Lehmann's bounds on two ¹Σ⁺ levels of Li₂He⁶⁺ (line with spacings R and 2R, R = 1 bohr)

Two electrons move in the continuum around fixed nuclei: He, Li(1) and Li(2) lie on a line in that order, with spacings R and 2R, where R = 1. In atomic units Ĥ = h₁ + h₂ + 1/r₁₂, with h = −∇²/2 − 2/r_He − 3/r_Li(1) − 3/r_Li(2). Energies omit the nuclear repulsion, 6/1 + 9/2 + 6/3 = 12.5. The point group is C∞v, of whose rotations about the z axis only multiples of 45° are used to sort the states. In the sector ¹Σ⁺ (totally symmetric), the levels are E₀ ≤ E₁ ≤ …, with each multiplet counted once. Enclose the lowest few together.

Energy bounds are rounded outwards (lower ones and ρ down, upper ones up), and certified gaps are rounded up. The height above E₀ and its percentage come from the printed bounds.

The states of h below −1.94 are counted by the eigenvalues above 1 of its Birman–Schwinger kernel. Expanding that in 1518 Sturmians, with a bound on the rest, shows that eigenvalue number 19 is at most 0.974, so there are only 18: 8×σ + 4×π + δ. Gaussian orbitals |i⟩ approximate those, and 3×π + 4×σ more allow for correlation. Bounds on their residuals prove h ≥ Σ eᵢ|i⟩⟨i| − 1.94(1 − P), where P projects on all 28. These are the main ones used below, with their radius about the centre of charge, their mean inverse distance from each kind of centre (which shows where they sit) and their e:

orbital | √⟨r²⟩ | ⟨1/r_He⟩ | ⟨1/r_Li(1)⟩ | ⟨1/r_Li(2)⟩ | e
1σ | 0.836 | 1.15 | 2.92 | 0.49 | −8.085
2σ | 1.55 | 0.35 | 0.53 | 2.96 | −6.699
3σ | 1.51 | 2.09 | 1.24 | 0.42 | −5.248
4σ | 1.4 | 0.60 | 1.04 | 0.84 | −3.734
5σ | 2.0 | 0.63 | 0.62 | 0.61 | −2.864

Without repulsion a configuration has its bare energy, the sum of its e. A state with an electron outside P is only known to lie above −8.085 − 1.94 = −10.025, a ceiling on every bound from these orbitals. Bazley's projection restores part of the repulsion: by Cauchy–Schwarz, 1/r₁₂ is at least the operator that is (Q r₁₂ Q)⁻¹ on a set Q of configurations and 0 elsewhere, so that replacement lowers every level.

Alone in Q, a configuration is lifted by 1/⟨r₁₂⟩, which is less than its true ⟨1/r₁₂⟩, while the others stay at their bare energies. The lowest few are:

sector | configuration | bare | ⟨r₁₂⟩ | bare + 1/⟨r₁₂⟩ | ⟨1/r₁₂⟩
¹Σ⁺ | (1σ)² | −8.085 − 8.085 = −16.170 | 0.7471 | −14.83 | 1.83
¹Σ⁺ | 1σ 2σ | −8.085 − 6.699 = −14.784 | 2.121 | −14.31 | 0.515
¹Σ⁺ | (2σ)² | −6.699 − 6.699 = −13.398 | 0.7599 | −12.08 | 1.84
¹Σ⁺ | 1σ 3σ | −8.085 − 5.248 = −13.333 | 1.038 | −12.37 | 1.31
¹Σ⁺ | 2σ 3σ | −6.699 − 5.248 = −11.947 | 2.719 | −11.58 | 0.441
¹Σ⁺ | 1σ 4σ | −8.085 − 3.734 = −11.819 | 1.558 | −11.18 | 0.938
¹Σ⁺ | 1σ 5σ | −8.085 − 2.864 = −10.949 | 2.057 | −10.46 | 0.624

That projection supplies a ρ ≤ Eₙ. Take the lowest n Ritz functions ψ of K correlated Gaussians, with upper bounds λ and residuals r = (Ĥ − λ)ψ. If their matrix of (Ĥ − x)(Ĥ − ρ) has k negative eigenvalues, then at least k levels lie between x and ρ, so Eₙ₋ₖ > x. That is Lehmann's bound. Even with half its kinetic energy, h is certified to stay above −14.4. So with T the electrons' kinetic energy and any s > 0, Ĥ + c ≥ (T + s)/2 for c = 28.8 + s/2. Dividing the product by Ĥ + c gives a weighted bound, in which (ρ + c)μ takes the place of ‖r‖² when x is near λ, for a certified μ ≥ 2⟨r|(T + s)⁻¹|r⟩. For comparison, "one by one" estimates the gap from applying that to single functions from the top down, each taking as its ρ the better of the result for the level above and Bazley's bound on it.

¹Σ⁺ has 12·13/2 (σ⊗σ) + 7·8/2 (π⊗π) + 1·2/2 (δ⊗δ) = 107 configurations. With Q made from the lowest orbitals:

orbitals | size of Q | E₀ ≥ | E₁ ≥ | E₂ ≥
1 | 1 | −14.832 | −14.784 | −13.398
2 | 3 | −14.831 | −14.302 | −13.333
3 | 6 | −14.798 | −14.294 | −12.320
5 | 7 | −14.790 | −14.294 | −12.320
8 | 13 | −14.749 | −14.283 | −12.316
12 | 25 | −14.747 | −14.278 | −12.307
18 | 47 | −14.728 | −14.277 | −12.274
22 | 71 | −14.713 | −14.271 | −12.251
28 | 107 | −14.636 | −14.264 | −12.216

Take n = 2, ρ = −12.216, s = 5 and c = 31.3. In brackets is each Ritz value's gap to its weighted lower bound, with both rounded outwards:

K | λ₀ | λ₁ | seconds
8 | −14.307 (3.132) | −14.048 (2.279) | 0.4
16 | −14.462 (0.851) | −14.181 (0.911) | 0.8
32 | −14.501 (0.174) | −14.219 (0.198) | 1.7
64 | −14.509 (0.028) | −14.227 (0.029) | 5.0
128 | −14.5108 (0.0023) | −14.2287 (0.0033) | 15
256 | −14.51092 (0.00022) | −14.22886 (0.00033) | 52

At K = 256, the certified gaps compare with the estimates from the matrix's diagonal alone:

level | ‖r‖²/(ρ − λ) | unweighted gap | μ(ρ + c)/(ρ − λ) | weighted gap | one by one
E₀ | 0.865/2.29492 ≈ 0.38 | 0.39 | 2.50×10⁻⁵·19.084/2.29492 ≈ 0.00021 | 0.00022 | 0.0015
E₁ | 1.05/2.01286 ≈ 0.52 | 0.52 | 3.39×10⁻⁵·19.084/2.01286 ≈ 0.00032 | 0.00033 | 0.00032

level | leading configurations (uncertified) | best enclosure | height above E₀
E₀ | (1σ)² 84%, 1σ 2σ 13% | [−14.51114, −14.51092] | —
E₁ | 1σ 2σ 86%, (1σ)² 13% | [−14.22919, −14.22886] | [0.28173, 0.28228] (±0.098%)